Is Seidl's plan optimal for two particles with a Lorentzian repulsion?

On a continuous line, the unit cells from x = 0 to 10 have constant densities ρ = A 0.1, B 0.1, C 0.1, D 0.1, E 0.2, F 0.2, G 0.2, H 0.3, J 0.3, K 0.4. Pairs at distance d repel with w = 36/(d² + 36). V is the least mean repulsion of any plan, a joint distribution of the 2 positions with density ρ.

Bounds on V are rounded outwards (lower ones down, upper ones up), and percentages come from the printed numbers. Numbers after “at least” are rounded down, and those after “within” up, as is the constant κ.

With ∫xρ = 12.7 and ∫x²ρ ≈ 95.467, the mean d² of a pair is at most 2(95.467 − 161.29/2) ≈ 29.64, which would need a fixed centre of mass. As w is falling and convex in d², V ≥ 0.548.

The running totals of ρ are 0.1, 0.2, 0.3, 0.4, 0.6, 0.8, 1, 1.3, 1.6, 2. Seidl's plan puts particles where they reach t and t + 1, for t uniform in (0, 1), moving linearly through
t | positions | repulsion, at the unrounded positions
0 | 0, 7 | 0.424
0.1 | 1, 7.33 | 0.473
0.2 | 2, 7.67 | 0.529
0.3 | 3, 8 | 0.590
0.4 | 4, 8.33 | 0.657
0.6 | 5, 9 | 0.692
0.8 | 6, 9.5 | 0.746
1 | 7, 10 | 0.800
Integrating over t gives V ≤ 0.6464053. The plan would be optimal if w were convex in d, but w is concave below d ≈ 3.46. The tangent at d = 6 stays under w down to 0, and using it on that stretch makes w convex and gives V ≥ 0.6253447. The two differ because neighbours come within 3.00.

A plan on cell centres becomes a continuous one, with the same distances, when all particles slide together across their cells. This one gives V ≤ 0.6449:
probability | cells | d | repulsion, rounded
0.1 | AH | 7 | 0.4235
0.1 | BJ | 7 | 0.4235
0.1 | CJ | 6 | 0.5000
0.1 | DJ | 5 | 0.5902
0.2 | EK | 5 | 0.5902
0.2 | FK | 4 | 0.6923
0.2 | GH | 1 | 0.9730

For a lower bound, take any plan and round each coordinate up or down at random, independently and without bias, to a mesh of spacing h. That adds a variance of h²/6 on average, so if w″ ≤ κ the repulsion rises by at most κh²/6 for each pair. Here w″ peaks at d² = 36, and κ = 0.0139 suffices. Whatever the plan, each cell's weight goes equally to its ends, giving node occupations m. So for any potential u on the nodes, the rounded plan costs at least the mesh bound, Σmu + min(repulsion − Σu), minimized over all their configurations. For h = 1, with an optimal u rounded:
x = 0, 1, 2, 3, 4, 5, 6, 7, 8, 9, 10: m = 0.05, 0.1, 0.1, 0.1, 0.15, 0.2, 0.2, 0.25, 0.3, 0.35, 0.2; u = 0, 0.0635, 0.14, 0.2302, 0.3203, 0.4225, 0.5302, 0.5765, 0.5129, 0.4228, 0.3151
Rounded down, Σmu is 0.79095 and the minimum is −0.153, with particles at 3 and 9.

Finer meshes, with upper bounds from sliding plans across cells of side h (the best of which stands for V in gap/V), give
h | nodes | mesh bound | κh²/6, rounded up | V ≥ | V ≤ | gap/V | time
1 | 11 | 0.6379 | 0.0024 | 0.6355 | 0.6449 | 1.5% | 0.02 s
1/2 | 21 | 0.64031 | 0.00058 | 0.63973 | 0.64193 | 0.34% | 0.01 s
1/4 | 41 | 0.64075 | 0.00015 | 0.64060 | 0.64125 | 0.10% | 0.02 s
1/8 | 81 | 0.640912 | 0.000037 | 0.640875 | 0.640992 | 0.018% | 0.04 s
1/16 | 161 | 0.640929 | 0.000010 | 0.640919 | 0.640955 | 0.0056% | 0.07 s
1/32 | 321 | 0.6409357 | 0.0000023 | 0.6409334 | 0.6409433 | 0.0015% | 0.2 s

In the finest mesh plan, particles come as close as 0.031, and the centre of mass has variance 1.5, against 2.0 in Seidl's. A particle's mean distance to its nearest neighbour, by its cell, is (uncertified)
cell | A | B | C | D | E | F | G | H | J | K
Seidl's plan | 6.67 | 6.00 | 5.33 | 4.67 | 4.17 | 3.75 | 3.25 | 6.00 | 4.33 | 3.50
mesh plan | 7.09 | 6.43 | 5.76 | 5.09 | 4.56 | 4.07 | 1.68 | 4.16 | 5.32 | 4.14

The best of these bounds are 0.6409334 ≤ V ≤ 0.6409433, so Seidl's plan is too high by at least 0.85%. Changing the range in w = s/(d² + s), and taking the better of the mesh h = 1/16 and the bounds from Seidl's plan:
s | V ≥ | V ≤ | Seidl's plan | which is
4 | 0.1832 | 0.1833 | 0.1833 | optimal, as the tangent at d = 2 leaves w unchanged at all its distances
12.25 | 0.396708 | 0.396728 | 0.396728 | within 0.0051%, but not proved optimal
90.25 | 0.7986 | 0.7987 | 0.8149 | too high by at least 2.0%
324 | 0.9252 | 0.9254 | 0.9388 | too high by at least 1.4%